Temple's bound with a proved gap for 4-aminobenzaldehyde in the Hubbard model

The molecule is C₇H₇NO, with the SMILES Nc1ccc(C=O)cc1. Its nine heavy atoms, numbered in that order, have one π orbital each, and the nine bonds are 1–2–…–7, 8–9, 2–9 and 5–8. The Hamiltonian is H = −t Σ hᵢⱼ + Σ εᵢnᵢ + U Σ nᵢ↑nᵢ↓, where hᵢⱼ = Σσ (c†ᵢσ cⱼσ + h.c.) hops along a bond. Here t = 1 and U = 0.5, so energies are in units of t. The site energy εᵢ is −1.75 on nitrogen 1, −1 on oxygen 7, and 0 elsewhere.

With 10 π electrons and total spin 0, this finite lattice model has 5,292 multiplets, with energies E₀ ≤ E₁ ≤ …. We bound E₀ from both sides, using only products of the Hamiltonian with vectors.

Bounds are rounded outwards: lower ones (including Temple's ρ) down, and upper ones (the mean energies) up. Differences and percentages come from the printed numbers.

Temple's inequality says that a state with mean energy m and variance σ² gives E₀ ≥ m − σ²/(ρ − m), provided that m < ρ ≤ E₁. It follows from ⟨(H − E₀)(H − ρ)⟩ ≥ 0. A Ritz value for E₁ is an upper bound, so it can't serve as ρ. But the repulsion is positive, so no level Eⱼ falls as U grows, with the site energies held fixed, and at U = 0 all are known. The Hückel levels are −2.4824, −2.0473, −1.4920, −1, −0.7643, 0.4463, 1, 1.4364 and 2.1532. Listing their occupations from the lowest up, the free singlets begin:

level | occupations | energy
E₀ | 22222 | −15.5720
E₁ | 222211 | −14.3614
E₂ | 222121 | −14.1257
E₃ | 2222101 | −13.8077
E₄ | 221221 | −13.6337
E₅ | 2221201 | −13.5720
E₆ | 22221001 | −13.3713

The free E₁ gives ρ = −14.362, but at U = 0.5 the best trial state has m = −14.0867439, which is above it. So start from E₆ ≥ −13.372 and raise U in steps, with the start and the steps planned from the numerical low spectrum up to the final U. Eⱼ ≥ x means that at most j levels lie below x, so finding i of them in a window under x leaves at most j − i below the window, there and at all larger U. Residuals verify each value to 10⁻⁴ (0.04 s in all, without the planning).

U | known | eigenvalues found below that | conclusion
0.05 | E₆ ≥ −13.372 | −13.4073, −13.4831 | E₄ ≥ −13.484
0.1 | E₄ ≥ −13.484 | −13.5091 | E₃ ≥ −13.510
0.2 | E₃ ≥ −13.510 | −13.5133 | E₂ ≥ −13.514
0.25 | E₂ ≥ −13.514 | −13.6278 | E₁ ≥ −13.628

So ρ = −13.628 is valid at U = 0.5, whereas such a chain from E₃ or E₄ is estimated to end near −13.92 or −13.77. The trial states are Lanczos vectors grown from the free ground singlet, which has Σ⟨nᵢ↑nᵢ↓⟩ = 0.876 + 0.191 + 2×0.281 + 2×0.218 + 0.282 + 0.110 + 0.592 = 3.049, and so m ≈ −15.5720 + 0.5×3.049. The tridiagonal matrix begins with −14.05, −8.79, −8.45, −6.35, −4.86 on its diagonal and 0.43, 1.76, 2.64, 3.88 beside it. Lehmann's bound is Temple's for the vector of the same Krylov space that makes it highest. Widths are shares of the 0.0407 that m gains in all.

Lanczos steps | m ≥ E₀ | σ² | ρ − m | Temple | width | Lehmann | width
0 | −14.046 | 0.183 | 0.418 | −14.49 | 1091% | −14.49 | 1091%
1 | −14.081 | 0.0201 | 0.453 | −14.126 | 111% | −14.122 | 101%
2 | −14.0854 | 0.00547 | 0.4574 | −14.098 | 31% | −14.0945 | 22%
3 | −14.0863 | 0.00203 | 0.4583 | −14.0908 | 11% | −14.0892 | 7.1%
4 | −14.08662 | 0.000650 | 0.45862 | −14.0881 | 3.6% | −14.08755 | 2.3%
6 | −14.086734 | 0.000059 | 0.458734 | −14.08687 | 0.33% | −14.086823 | 0.22%
8 | −14.0867439 | 0.000012 | 0.4587439 | −14.086771 | 0.067% | −14.086758 | 0.035%

Taking E₀ ≈ −14.0867439, after no steps the upper bound is off by 0.041 and Temple's by 0.40. The inequality allows the admixed states to sit at ρ, 0.459 above E₀, while their typical excitation energy σ²/(m − E₀) is 0.183/0.041 ≈ 4.5. The numerical E₁ ≈ −12.917 in place of ρ would narrow Temple's last bracket by a factor of 2.55. Temple's last bound is −14.086771, and Lehmann's best gives −14.086758 ≤ E₀ ≤ −14.0867439. This singlet is nondegenerate, with the next at least 0.4587439 higher.